Weighted clusters for a compass-type model on the J₁–J₂ pyrochlore lattice, K = (1, 0.8, 0.5)

Spins 1/2 with Pauli matrices σ = (X, Y, Z) sit on the infinite J₁–J₂ pyrochlore lattice. Its 3D cell has four sites (A1 to A4), and A3(0,0,−1) is A3 shifted by (0,0,−1) cells. Each cell's 36 bonds form three symmetry classes:
class 1, K₁ = 1: x-bonds A1–A2, A1–A3(0,0,−1), A1–A4(0,1,0), A2–A3(0,0,−1), A2–A4(0,1,0), A3–A4(0,1,1) (first neighbours, making tetrahedra)
class 2, K₂ = 0.8: y-bonds A1–A2(−1,0,0), A1–A3, A1–A4, A2–A3(1,0,0), A2–A4(1,0,0), A3–A4 (first neighbours, making tetrahedra)
class 3, K₃ = 0.5: y-bonds A1–A2(0,−1,0), A1–A2(0,0,1), A1–A2(−1,1,0), A1–A2(−1,0,−1), A1–A3(1,0,0), A1–A3(0,1,0), A1–A3(−1,0,−1), A1–A3(0,−1,−1), A1–A4(1,0,0), A1–A4(0,0,−1), A1–A4(−1,1,0), A1–A4(0,1,1), A2–A3, A2–A3(0,1,0), A2–A3(1,0,−1), A2–A3(1,−1,−1), A2–A4, A2–A4(0,0,−1), A2–A4(1,1,0), A2–A4(1,1,1), A3–A4(0,1,0), A3–A4(0,0,1), A3–A4(−1,1,0), A3–A4(1,0,1) (second neighbours, making a connected net)
H = Σ K σᵞᵢσᵞⱼ counts each bond once. Here γ is the bond's own axis. Bound the ground-state energy per site, e.

Bounds are rounded outwards (lower ones down, upper ones up). Unless stated otherwise, gaps and percentages come from the printed numbers.

Let k₁, k₂, k₃ be the means of ⟨σᵞσᵞ⟩ over each class. Then e = 1.5 k₁ + 1.2 k₂ + 3k₃. A site's half of its bonds splits by axis into anticommuting sums, with norms (1.5, 4.2) at A1. Their squares add, so e ≥ −√(1.5² + 4.2²) ≥ −4.4599.

Any state bounds e from above. These repeat a unit along the given cell vectors, perhaps with commuting or disjoint gates on top, so that interval arithmetic can evaluate them on the infinite lattice.
optimized unit | repeated by | e ≤
twelve unentangled spins | (1,0,0) (1,−2,1) (0,1,1) | −1.4037
four spins with 36 commuting gates exp(−iθSᶻSᶻ), one a bond, in local axes | (1,0,0) (0,1,0) (0,0,1) | −1.4986
one 16-site cluster | (1,1,1) (1,0,2) (1,−1,−1) | −1.4989
one 16-site cluster joined by three 4-site gates | (1,1,1) (1,0,2) (1,−1,−1) | −1.4989

For Anderson's cluster bound, spread one cell's total couplings, 6 for k₁, 4.8 for k₂ and 12 for k₃, over the matching terms in a cluster, to make an operator W. Averaged over its symmetry copies, ⟨W⟩ = 4e in the ground state, so e ≥ λ/4 for its lowest eigenvalue λ. The weights can be tuned, and other terms added with weights that cancel over equivalent places, since neither changes that average. These are six of 50 clusters tried with tuned weights, each the best trade-off of bound and simplicity in its size range, except IV, picked as a weaker contrast:
I, a triangle with two of its 36 neighbours: A1, A3, A2(0,−1,0), A1(0,−1,0), A3(0,−1,−1)
II, a triangle with four of its 33 neighbours: A1, A2, A4, A3(0,0,−1), A3, A4(0,1,0), A4(1,0,0)
III, a triangle with six of its 33 neighbours: A1, A2, A4, A3(0,0,−1), A3, A2(−1,0,0), A4(0,1,0), A2(0,−1,0), A4(1,0,0)
IV, a class-3 triangle with six of its 39 neighbours: A1, A2(0,−1,0), A4(1,0,0), A2, A4, A1(1,−1,0), A3(0,0,−1), A3(0,−1,−1), A3(1,−1,−1)
V, a class-2 tetrahedron with seven of its 36 neighbours: A1, A3, A4, A2(−1,0,0), A1(−1,0,0), A3(−1,0,−1), A4(−1,1,0), A3(0,0,−1), A4(0,1,0), A2(−1,1,0), A2(−1,0,−1)
VI, a class-2 bond with twelve of its 26 neighbours: A1, A2(−1,0,0), A3, A4, A2, A1(−1,0,0), A3(0,0,−1), A4(0,1,0), A3(−1,0,−1), A4(−1,1,0), A1(−1,1,0), A1(−1,0,−1), A2(−1,1,0), A2(−1,0,−1)

The table has certified lower bounds on e, with the number of free weights in brackets. The gap is from a row's best bound to the best trial state's energy, relative to that energy's magnitude, 1.4989.
cluster | sites | bonds by class | equal weights | tuned weights | added pair terms | added four-site terms | gap | seconds
I | 5 | 3+1+4 | −2.9479 | −2.0201 (2) | −1.9826 (6) | −1.9458 (12) | 30% | 0.2
II | 7 | 6+4+6 | −3.6780 | −1.8393 (13) | −1.8154 (45) | not run | 21% | 0.8
III | 9 | 7+7+11 | −2.7412 | −1.6604 (22) | −1.6451 (81) | not run | 9.8% | 7
IV | 9 | 9+3+12 | −2.8254 | −2.3575 (2) | −2.3409 (9) | −2.3276 (81) | 55% | 6
V | 11 | 9+8+16 | −2.6817 | −1.6471 (16) | −1.6100 (66) | not run | 7.4% | 13
VI | 14 | 14+10+24 | −2.8233 | −1.6174 (12) | −1.5742 (57) | not run | 5.0% | 61
On VI, tuned weights close 91% of the gap from −2.8233 and added pair terms 3.3%. The 7 sites of II beat the 9 of IV by 0.5122.

Number the sites of VI from 1 to 14. Each row's terms share its weight evenly.
for | terms | equal weight | mean in a ground state of that W | tuned weight
k₁ | 1–5, 2–6 | 6/7 | −0.178 | 1.205
k₁ | 1–7, 1–8, 2–9, 2–10 | 12/7 | −0.129 | 2.72
k₁ | 5–7, 5–8, 6–9, 6–10 | 12/7 | −0.100 | 1.296
k₁ | 7–8, 9–10 | 6/7 | −0.087 | 0.778
k₁ | 11–13, 12–14 | 6/7 | −0.112 | 0.001
k₂ | 1–2 | 0.48 | 0.916 | 0.651
k₂ | 1–3, 1–4, 2–3, 2–4 | 1.92 | −0.958 | 3.21
k₂ | 3–4 | 0.48 | 1.000 | 0.982
k₂ | 7–14, 8–13, 9–12, 10–11 | 1.92 | −0.970 | −0.043
k₃ | 1–9, 1–10, 2–7, 2–8 | 2 | 0.934 | 4.093
k₃ | 1–13, 1–14, 2–11, 2–12 | 2 | −0.952 | 2.956
k₃ | 3–5, 3–6, 4–5, 4–6 | 2 | −0.965 | 0.952
k₃ | 3–8, 3–10, 4–7, 4–9 | 2 | −0.976 | 0.809
k₃ | 7–12, 8–11, 9–14, 10–13 | 2 | −0.970 | 3.006
k₃ | 7–13, 8–14, 9–11, 10–12 | 2 | −0.969 | 0.184
Equal weights let k₃ be −0.976 on 3–8 but 0.934 on the equivalent 1–9. Tuning gives these two terms the weights 0.20 and 1.0, and both means become −0.326 in a mixture of the tuned W's lowest states. With these rounded weights, interval Cholesky factorization proves W ≥ −6.4711, so e ≥ −1.6178. The table's −1.6174 comes from a separate certificate, with the weights tuned to seven decimals.

That optimum still tells apart operators that the lattice makes equivalent. Added terms equalize the sets (a), (b) and (c) in turn, each the best of up to four tried, using eight of the 45 further free weights.
set | added terms | mean just before its turn | weight
(a) | Y₂Y₅, Y₁Y₆ | 0.231 | 0.122
(a) | Y₄Y₈, Y₃Y₇, Y₃Y₉, Y₄Y₁₀ | 0.034 | 0.788
(a) | Y₆Y₁₁, Y₆Y₁₂, Y₅Y₁₃, Y₅Y₁₄ | −0.233 | −0.91
(b) | Y₂Y₁₃, Y₁Y₁₁, Y₁Y₁₂, Y₂Y₁₄ | −0.044 | −0.001
(b) | Y₇Y₉, Y₈Y₁₀ | −0.085 | −0.357
(b) | Y₁₁Y₁₂, Y₁₃Y₁₄ | 0.386 | 0.358
(c) | Y₁Y₅, Y₂Y₆ | 0.453 | −0.136
(c) | Y₁Y₇, Y₁Y₈, Y₂Y₉, Y₂Y₁₀ | 0.497 | 0.349
(c) | Y₅Y₇, Y₅Y₈, Y₆Y₉, Y₆Y₁₀ | 0.270 | −0.266
(c) | Y₇Y₈, Y₉Y₁₀ | 0.338 | 0.086
(c) | Y₁₁Y₁₃, Y₁₂Y₁₄ | 0.007 | −0.033
The 15 earlier weights are now 1.044, 2.545, 1.382, 0.925, 0.104, 0.614, 3.166, 0.978, 0.042, 3.991, 2.78, 1.295, 1.167, 2.356, 0.411. With this rounding, W ≥ −6.3316, so e ≥ −1.5829, a gain of 0.0349. With unrounded weights, the three steps bring 18%, 53% and 29% of the gain. The table's −1.5742 comes from a separate certificate, with all 57 free weights tuned to seven decimals.

The best lower bound is the table's entry for VI with added pair terms, whose certificate isn't printed. So −1.5742 ≤ e ≤ −1.4989, which is 0.0952 to 0.1705 below the unentangled state's −1.4037.
uncertified mean | optimum of cluster VI | best trial state | difference × coefficient in e
k₁ | −0.1786 | −0.1149 | 0.0956
k₂ | −0.2832 | −0.3159 | −0.0392
k₃ | −0.3222 | −0.3158 | 0.0192
The last column adds up to 0.0756, which differs from cluster VI's gap of 0.0753 owing to rounding.

Retuning cluster V, without added terms, at other values of K₃ gives these bounds, beside its uncertified means:
K₃ | e ≥ | k₁ | k₂ | k₃
−0.1 | −0.8839 | −0.25 | −0.27 | 0.30
0.1 | −0.8855 | −0.25 | −0.27 | −0.30
0.3 | −1.2581 | −0.22 | −0.29 | −0.32
0.7 | −2.0416 | −0.21 | −0.29 | −0.33
0.9 | −2.4384 | −0.20 | −0.29 | −0.33
1.3 | −3.2347 | −0.20 | −0.29 | −0.33
Used as a trial state at another K₃, the original ground state has energy e + (6k₃)(K₃ − 0.5), which can't be below that row's bound. Since e ≤ −1.4989, K₃ = 1.3 gives k₃ ≥ (−3.2347 + 1.4989)/4.8 ≥ −0.362 and K₃ = 0.1 gives k₃ ≤ (−0.8855 + 1.4989)/(−2.4) ≤ −0.255.